Two electrons in an elliptic quantum dot in a magnetic field

Two electrons in a trap with frequencies 1 and 1.5, and a magnetic field of cyclotron frequency 0.5, have the relative Hamiltonian H = p² + ¼[1.0625x² + 2.3125y²] − 0.25L + λ/r on ℝ², in oscillator units, with λ = 4 and L the angular momentum. E₁ ≤ E₂ ≤ … are its triplet levels that are odd under inversion.

Bounds, including ρ, are rounded outwards (lower ones down, upper ones up), and the starting bound on E₈ is lowered by a further 0.001. Gaps come from the printed numbers.

At λ = 0 the modes have frequencies ½[√(2.5² + 0.5²) ∓ √(0.5² + 0.5²)], so the levels 0.9212(i + ½) + 1.6283(j + ½), with i + j odd, begin with 2.1960 at (1, 0), 2.9031 at (0, 1), 4.0384 at (3, 0), 4.7455 at (2, 1), 5.4526 at (1, 2), 5.8808 at (5, 0), 6.1597 at (0, 3) and 6.5879 at (4, 1). The tangent 4/r ≥ 6/2.33 − 2r²/2.33³ takes 0.63244 off each squared trap frequency, leaving modes 0.5555 and 1.3880. So E₁ ≥ 4.102 from 2.5751 + 1.5 × 0.5555 + 0.5 × 1.3880 and E₂ ≥ 4.934 from 2.5751 + 0.5 × 0.5555 + 1.5 × 1.3880.

Trial functions are rᵏ exp(ilθ) exp(−0.325r²), with θ the angle from the x axis and |l| ≤ k ≤ D. H sends rᵏ to (l² − k²)rᵏ⁻² + λrᵏ⁻¹ + (1.3k + 1.3 − 0.25l)rᵏ + (0.155625 − 0.3125 cos²θ)rᵏ⁺², and between l = −1, 1 and 3, cos²θ has diagonal 1/2, 1/2, 1/2 and couplings 1/4 and 1/4.

Levels rise with λ, and if Eₙ₊₁ ≥ ρ, a state with mean η < ρ and variance σ² proves Eₙ ≥ η − σ²/(ρ − η). So start from E₈ ≥ 6.586, and raise λ while the Ritz value of E₇ (D = 28) stays under that.
λ | Ritz values just below η | η − σ²/(ρ − η) | from here on
0.7 | 4.37, 5.11, 5.83, 6.15 | 6.5236 − (2.1×10⁻¹⁹)/(6.586 − 6.5236) | E₇ ≥ 6.523
1.5 | 3.92, 4.75, 5.51, 6.24 | 6.4617 − (1.4×10⁻¹⁵)/(6.523 − 6.4617) | E₆ ≥ 6.461
1.8 | 3.31, 4.11, 4.88, 5.66 | 6.385004 − (2.564×10⁻¹⁷)/(6.461 − 6.385004) | E₅ ≥ 6.385
3.2 | 4.06, 4.94, 5.50 | 6.3211 − (5.5×10⁻¹⁹)/(6.385 − 6.3211) | E₄ ≥ 6.321

At λ = 4, take ρ = 6.321. On the lowest three Ritz vectors, each negative eigenvalue μ of H − ρ against (H − ρ)² gives one of Lehmann's lower bounds ρ + 1/μ, from E₃ down. E₁'s gap is relative to its Coulomb shift 2.26.
D | functions | E₃ | E₂ | E₁ | σ² for E₁ | gap | time
4 | 12 | [5.36, 6.08] | [4.54, 5.39] | [3.98, 4.48] | 0.046 | 22% | 10 ms
6 | 24 | [5.68, 5.88] | [5.3686, 5.3734] | [4.4573, 4.4593] | 0.0032 | 0.088% | 10 ms
8 | 40 | [5.834, 5.854] | [5.37238, 5.37265] | [4.458640, 4.458725] | 0.00015 | 0.0038% | 20 ms
12 | 84 | [5.851338, 5.851399] | [5.37260417, 5.37260470] | [4.45870232, 4.45870243] | 2.0×10⁻⁷ | 4.9×10⁻⁶% | 40 ms
16 | 144 | [5.851395597, 5.851395682] | [5.372604645, 5.372604647] | [4.458702409, 4.458702410] | 1.6×10⁻¹⁰ | 4.4×10⁻⁸% | 80 ms
For E₁ alone, ρ = 4.934 would have served too. E₁'s trial state has weights 0.0055, 0.1956, 0.7256, 0.0699, 0.0032, 0.0001 in l = −3, −1, 1, 3, 5, 7, and under 0.0001 in each other l.